The dipole moment μ_z of nitroxyl from density matrices under an energy cap

Nitroxyl, HNO, lies in the yz plane, with z pointing from N to O and H on the +y side. It has N–H = 1.07 Å, N–O = 1.20 Å and ∠HNO = 109°. Ĥ is the Coulomb Hamiltonian of 10 electrons (6 more are frozen) in 8 orbitals: 4a′² 5a′² 6a′² 1a″² 7a′² of Hartree–Fock (RHF) in cc-pVDZ, and the 3 virtual combinations closest to the STO-3G space. Its rounded integrals define a finite-basis problem, not the continuum one. Energies are in mEh, with totals counted from E(RHF) = −129.799 Eh. The Fock levels are 4a′ −982 (48% on N), 5a′ −738 (54% on O), 6a′ −659 (54% on O), 1a″ −591 (57% on O), 7a′ −417 (49% on O), 2a″ 162 (57% on N), 8a′ 499 (57% on H) and 9a′ 759 (54% on N). Percentages are uncertified weights of orbitals on atoms and, below, of vectors in excitations i → a of the RHF determinant (only the largest are listed).

ψ is the lowest of 616 ¹A′ states (in Cs), and A is the dipole moment μ_z, Σqz over all charges q, about the centre of nuclear charge (in D). Operators are projected on these states. Enclose ⟨A⟩ in ψ by semidefinite programs over the 616 elements of the one- and two-electron density matrices, given the electron number N, the spin S and an upper bound U on the energy. Bounds are rounded outwards. Widths are taken from the printed bounds; other table entries, intermediate steps and diagnostics use unrounded values.

The one-electron matrix of A has the rounded eigenvalues −4.24, −2.99, −2.91, 0.25, 2.7, 2.79, 4.51, 4.65, and the frozen electrons add −1.97. Filling the unrounded ones from either end with 5 pairs gives A₋ = −16.4 ≤ A ≤ A₊ = 27.9. Shell by shell, RHF gives −1.966 (frozen electrons) + 2×1.158 (4a′) − 2×0.590 (5a′) − 2×0.098 (6a′) − 2×0.627 (1a″) + 2×0.518 (7a′) ≈ −1.24. Every state has ⟨O†O⟩ ≥ 0 for O ~ aa (D), a†a† (Q) and a†a (G), and ⟨O†O + OO†⟩ ≥ 0 for aaa (T1). For O ~ a†a that keep its spin and spatial symmetry, the eigenstate ψ also obeys 16 Brillouin equations ⟨[Ĥ, O]⟩ = 0 (B) and, being the lowest, stability, ⟨[O†, [Ĥ, O]]⟩ ≥ 0 (St). So ⟨A⟩ lies between the extremes of A over all density matrices that pass these tests and have ⟨Ĥ⟩ ≤ U; no gap is needed. With U = −108.19, from full CI, verified dual solutions give these intervals, whose widths are in units of 0.322, the distance from RHF's −1.244 to the uncertified true −0.922:
conditions | largest block | seconds | energy ≥ | ⟨A⟩ | width
D and occupations ≤ 2 | 24 | 0.95 | −6578 | [−16.2, 19.9] | 110
DQ | 24 | 1.3 | −616 | [−5.2, 8.8] | 43
DQG | 40 | 3.4 | −122 | [−2.1, 0.3] | 7.5
DQG + B | 40 | 3.1 | −122 | [−1.23, −0.53] | 2.2
DQG + T1 | 94 | 13 | −115.9 | [−1.8, 0.0] | 5.6
DQG + T1 + B | 94 | 12 | −115.9 | [−1.13, −0.62] | 1.6

B removes 71% of the DQG width. It cannot raise the energy bound, since the relaxed set is closed under orbital rotations. T1 takes the distance from that bound to U from 13.81 to 7.71, for which a square-root law predicts a width of 2.4×√(7.71/13.81) ≈ 1.8; it is 1.8. Keeping occupations between 0 and 2, DQG + B gives [−1.27, −0.48] without D, [−1.8, 0.2] without Q and [−3.1, 6.8] without G.

On states of this N and S, with the squares O†O sorted by O's spin, the DQG certificates read, with rounded multipliers, A + 2.1 ⪰ 0.0411(U − Ĥ) + squares, whose mean in ψ includes 68% from singlet G, 14% from triplet G and 10% from singlet Q; and 0.3 − A ⪰ 0.0415(U − Ĥ) + squares, whose mean in ψ includes 69% from singlet G, 11% from singlet Q and 11% from triplet G. DQG's extreme one-electron density matrices (uncertified) differ most in:
element | of A | at the minimum | in ψ | at the maximum
1a″–2a″ | 2.75 | −0.086 | 0.025 | 0.132
7a′–8a′ | 1.15 | −0.026 | 0.041 | 0.120
6a′–9a′ | 1.82 | −0.055 | −0.014 | 0.025
5a′–9a′ | 1.35 | −0.019 | 0.007 | 0.029
The minimum has |⟨[Ĥ, O]⟩| = 240 for the rotation of 1a″ into 2a″, and a violated doublet T1 condition, led by a(7a′) a(7a′) a(8a′). The maximum has |⟨[Ĥ, O]⟩| = 240 for the rotation of 1a″ into 2a″, and a violated doublet T1 condition, led by a(1a″) a(7a′) a(8a′).

Looser caps give these intervals, beside the extremes over genuine states under the same cap:
cap U | all ¹A′ states (uncertified) | DQG | DQG + B | DQG + B + St
none | – | [−16.4, 27.9] | [−14.6, 27.7] | [−6.3, 11.6]
0 (RHF) | [−4.1, 2.2] | [−4.3, 2.5] | [−2.1, 0.6] | [−2.1, 0.6]
−102.6 (CISD) | [−1.6, −0.2] | [−2.3, 0.5] | [−1.29, −0.45] | [−1.29, −0.45]
−108.19 (full CI) | [−0.950, −0.895] | [−2.1, 0.3] | [−1.23, −0.53] | [−1.23, −0.53]

Under the RHF and CISD caps, DQG + B gives a narrower interval than perfect knowledge of which density matrices belong to states would. With no cap, B and St leave 40% of DQG's interval, and B alone 95%. The RHF value, −1.244, is first excluded by DQG + B, and DQG + T1 + B proves that correlation in this space raises ⟨A⟩ by 0.11 to 0.63 D. ⟨A⟩ is negative, as DQG + B is the first to prove.